Local energies for the spin-1/2 XXZ model on a strip of five triangles

The bonds ⟨ij⟩ are 1–2, 1–3, 2–3, 2–4, 3–4, 3–5, 4–5, 4–6, 5–6, 5–7, 6–7. H = Σ J [Δ SᵢᶻSⱼᶻ − SᵢˣSⱼˣ − SᵢʸSⱼʸ], in the sector whose total Sᶻ is N below its maximum. Enclose the lowest eigenvalue E₀ for
  (a) N = 2; J = 4; Δ = −1/2
  (b) N = 2; J = 4 on 2–3, 2–4, 3–5, 4–6, 5–6 and 16 elsewhere; Δ = 1/2

Bounds are rounded outwards (lower ones down, upper ones up). Percentages come from the rounded numbers as printed.

(a) No off-diagonal element is positive, so by Perron–Frobenius some ground state is nonnegative and has every symmetry. Up to the site permutation (1 7)(2 6)(3 5), the amplitudes (with their weights) are ψ₁ on ↓↓↑↑↑↑↑ (2), ψ₂ on ↓↑↓↑↑↑↑ (2), ψ₃ on ↓↑↑↓↑↑↑ (2), ψ₄ on ↓↑↑↑↓↑↑ (2), ψ₅ on ↓↑↑↑↑↓↑ (2), ψ₆ on ↓↑↑↑↑↑↓ (1), ψ₇ on ↑↓↓↑↑↑↑ (2), ψ₈ on ↑↓↑↓↑↑↑ (2), ψ₉ on ↑↓↑↑↓↑↑ (2), ψ₁₀ on ↑↓↑↑↑↓↑ (1), ψ₁₁ on ↑↑↓↓↑↑↑ (2), ψ₁₂ on ↑↑↓↑↓↑↑ (1). The weight w counts the configurations that share an amplitude. H is symmetric for the squared norm Σ wψ², and ⟨H⟩ = Σ wψ(Hψ)/Σ wψ². On the amplitudes, H acts as
  (Hψ)₁ = −(5/2)ψ₁ − 2ψ₂ − 2ψ₃ − 2ψ₇
  (Hψ)₂ = −2ψ₁ − (3/2)ψ₂ − 2ψ₃ − 2ψ₄ − 2ψ₇
  (Hψ)₃ = −2ψ₁ − 2ψ₂ + (1/2)ψ₃ − 2ψ₄ − 2ψ₅ − 2ψ₈ − 2ψ₁₁
  (Hψ)₄ = −2ψ₂ − 2ψ₃ + (1/2)ψ₄ − 2ψ₅ − 2ψ₆ − 2ψ₉ − 2ψ₁₂
  (Hψ)₅ = −2ψ₃ − 2ψ₄ − (1/2)ψ₅ − 2ψ₆ − 2ψ₉ − 2ψ₁₀
  (Hψ)₆ = −4ψ₄ − 4ψ₅ − (3/2)ψ₆
  (Hψ)₇ = −2ψ₁ − 2ψ₂ − (1/2)ψ₇ − 2ψ₈ − 2ψ₉ − 2ψ₁₁
  (Hψ)₈ = −2ψ₃ − 2ψ₇ − (1/2)ψ₈ − 2ψ₉ − 2ψ₁₀ − 2ψ₁₁
  (Hψ)₉ = −2ψ₄ − 2ψ₅ − 2ψ₇ − 2ψ₈ + (3/2)ψ₉ − 2ψ₁₀ − 2ψ₁₁ − 2ψ₁₂
  (Hψ)₁₀ = −4ψ₅ − 4ψ₈ − 4ψ₉ + (1/2)ψ₁₀
  (Hψ)₁₁ = −2ψ₃ − 2ψ₇ − 2ψ₈ − 2ψ₉ − (3/2)ψ₁₁ − 2ψ₁₂
  (Hψ)₁₂ = −4ψ₄ − 4ψ₉ − 4ψ₁₁ + (1/2)ψ₁₂
The row sums are −17/2, −19/2, −23/2, −23/2, −21/2, −19/2, −21/2, −21/2, −25/2, −23/2, −23/2, −23/2, so E₀ ≥ −25/2 (Gershgorin).

For any positive ψ, the lowest level is a weighted average of the entry-by-entry ratios Hψ/ψ, as the overlap of ψ with that nonnegative ground state shows. So the least ratio is a lower bound (Barta), while ⟨H⟩ is an upper bound. ψ = (4, 4, 5, 5, 5, 4, 5, 6, 6, 6, 6, 6) gives Hψ = (−38, −44, −115/2, −115/2, −109/2, −46, −109/2, −59, −69, −65, −65, −65), with ratios of about −9.5, −11, −11.5, −11.5, −10.9, −11.5, −10.9, −9.83, −11.5, −10.83, −10.83, −10.83. The least gives E₀ ≥ −23/2 = −11.5, and ⟨H⟩ = (−304 − 352 − 575 − 575 − 545 − 184 − 545 − 708 − 828 − 390 − 780 − 390)/(32 + 32 + 50 + 50 + 50 + 16 + 50 + 72 + 72 + 36 + 72 + 36) = −772/71 ≤ −10.8732.

ψ = (10, 12, 15, 16, 15, 13, 14, 16, 18, 17, 17, 18) gives Hψ = (−107, −128, −329/2, −174, −331/2, −287/2, −153, −170, −199, −375/2, −375/2, −195), with ratios of about −10.7, −10.67, −10.97, −10.875, −11.03, −11.04, −10.93, −10.625, −11.06, −11.03, −11.03, −10.83. The least gives E₀ ≥ −199/18 ≥ −11.0556, and ⟨H⟩ = (−2140 − 3072 − 4935 − 5568 − 4965 − 3731/2 − 4284 − 5440 − 7164 − 6375/2 − 6375 − 3510)/(200 + 288 + 450 + 512 + 450 + 169 + 392 + 512 + 648 + 289 + 578 + 324) = −8751/802 ≤ −10.9114.

Hence −11.0556 ≤ E₀ ≤ −10.9114, a gap of 1.7% of the trial energy's depth below the best unsymmetrized configuration (at −5/2). Numerically (uncertified) E₀ ≈ −10.9138, so the lower bound has 98% of the slack.

(b) Now
  (Hψ)₁ = (17/2)ψ₁ − 2ψ₂ − 2ψ₃ − 8ψ₇
  (Hψ)₂ = −2ψ₁ + (9/2)ψ₂ − 8ψ₃ − 2ψ₄ − 8ψ₇
  (Hψ)₃ = −2ψ₁ − 8ψ₂ − (7/2)ψ₃ − 8ψ₄ − 2ψ₅ − 8ψ₈ − 8ψ₁₁
  (Hψ)₄ = −2ψ₂ − 8ψ₃ − (7/2)ψ₄ − 2ψ₅ − 8ψ₆ − 8ψ₉ − 8ψ₁₂
  (Hψ)₅ = −2ψ₃ − 2ψ₄ + (1/2)ψ₅ − 8ψ₆ − 8ψ₉ − 8ψ₁₀
  (Hψ)₆ = −16ψ₄ − 16ψ₅ − (3/2)ψ₆
  (Hψ)₇ = −8ψ₁ − 8ψ₂ + (1/2)ψ₇ − 8ψ₈ − 2ψ₉ − 2ψ₁₁
  (Hψ)₈ = −8ψ₃ − 8ψ₇ + (1/2)ψ₈ − 8ψ₉ − 2ψ₁₀ − 2ψ₁₁
  (Hψ)₉ = −8ψ₄ − 8ψ₅ − 2ψ₇ − 8ψ₈ − (3/2)ψ₉ − 2ψ₁₀ − 2ψ₁₁ − 2ψ₁₂
  (Hψ)₁₀ = −16ψ₅ − 4ψ₈ − 4ψ₉ + (5/2)ψ₁₀
  (Hψ)₁₁ = −8ψ₃ − 2ψ₇ − 2ψ₈ − 2ψ₉ + (1/2)ψ₁₁ − 8ψ₁₂
  (Hψ)₁₂ = −16ψ₄ − 4ψ₉ − 16ψ₁₁ − (7/2)ψ₁₂
The row sums are −7/2, −31/2, −79/2, −79/2, −55/2, −67/2, −55/2, −55/2, −67/2, −43/2, −43/2, −79/2, so E₀ ≥ −79/2.

ψ = (1, 3, 5, 6, 4, 5, 3, 4, 5, 3, 4, 6) gives Hψ = (−63/2, −129/2, −327/2, −203, −124, −335/2, −161/2, −116, −303/2, −185/2, −110, −201), with ratios of about −31.5, −21.5, −32.7, −33.83, −31, −33.5, −26.83, −29, −30.3, −30.83, −27.5, −33.5. The least gives E₀ ≥ −203/6 ≥ −33.8334, and ⟨H⟩ = (−63 − 387 − 1635 − 2436 − 992 − 1675/2 − 483 − 928 − 1515 − 555/2 − 880 − 1206)/(2 + 18 + 50 + 72 + 32 + 25 + 18 + 32 + 50 + 9 + 32 + 36) = −1455/47 ≤ −30.9574.

ψ = (3, 6, 14, 20, 12, 17, 7, 10, 14, 9, 10, 19) gives Hψ = (−141/2, −187, −447, −618, −382, −1075/2, −393/2, −313, −447, −531/2, −321, −1205/2), with ratios of about −23.5, −31.17, −31.93, −30.9, −31.83, −31.62, −28.07, −31.3, −31.93, −29.5, −32.1, −31.71. The least gives E₀ ≥ −321/10 = −32.1, and ⟨H⟩ = (−423 − 2244 − 12516 − 24720 − 9168 − 18275/2 − 2751 − 6260 − 12516 − 4779/2 − 6420 − 22895/2)/(18 + 72 + 392 + 800 + 288 + 289 + 98 + 200 + 392 + 81 + 200 + 361) ≤ −31.3357.

Hence −32.1 ≤ E₀ ≤ −31.3357, a gap of 2.7% of the trial energy's depth below the best unsymmetrized configuration (at −7/2). Numerically E₀ ≈ −31.3700, so the lower bound has 96% of the slack.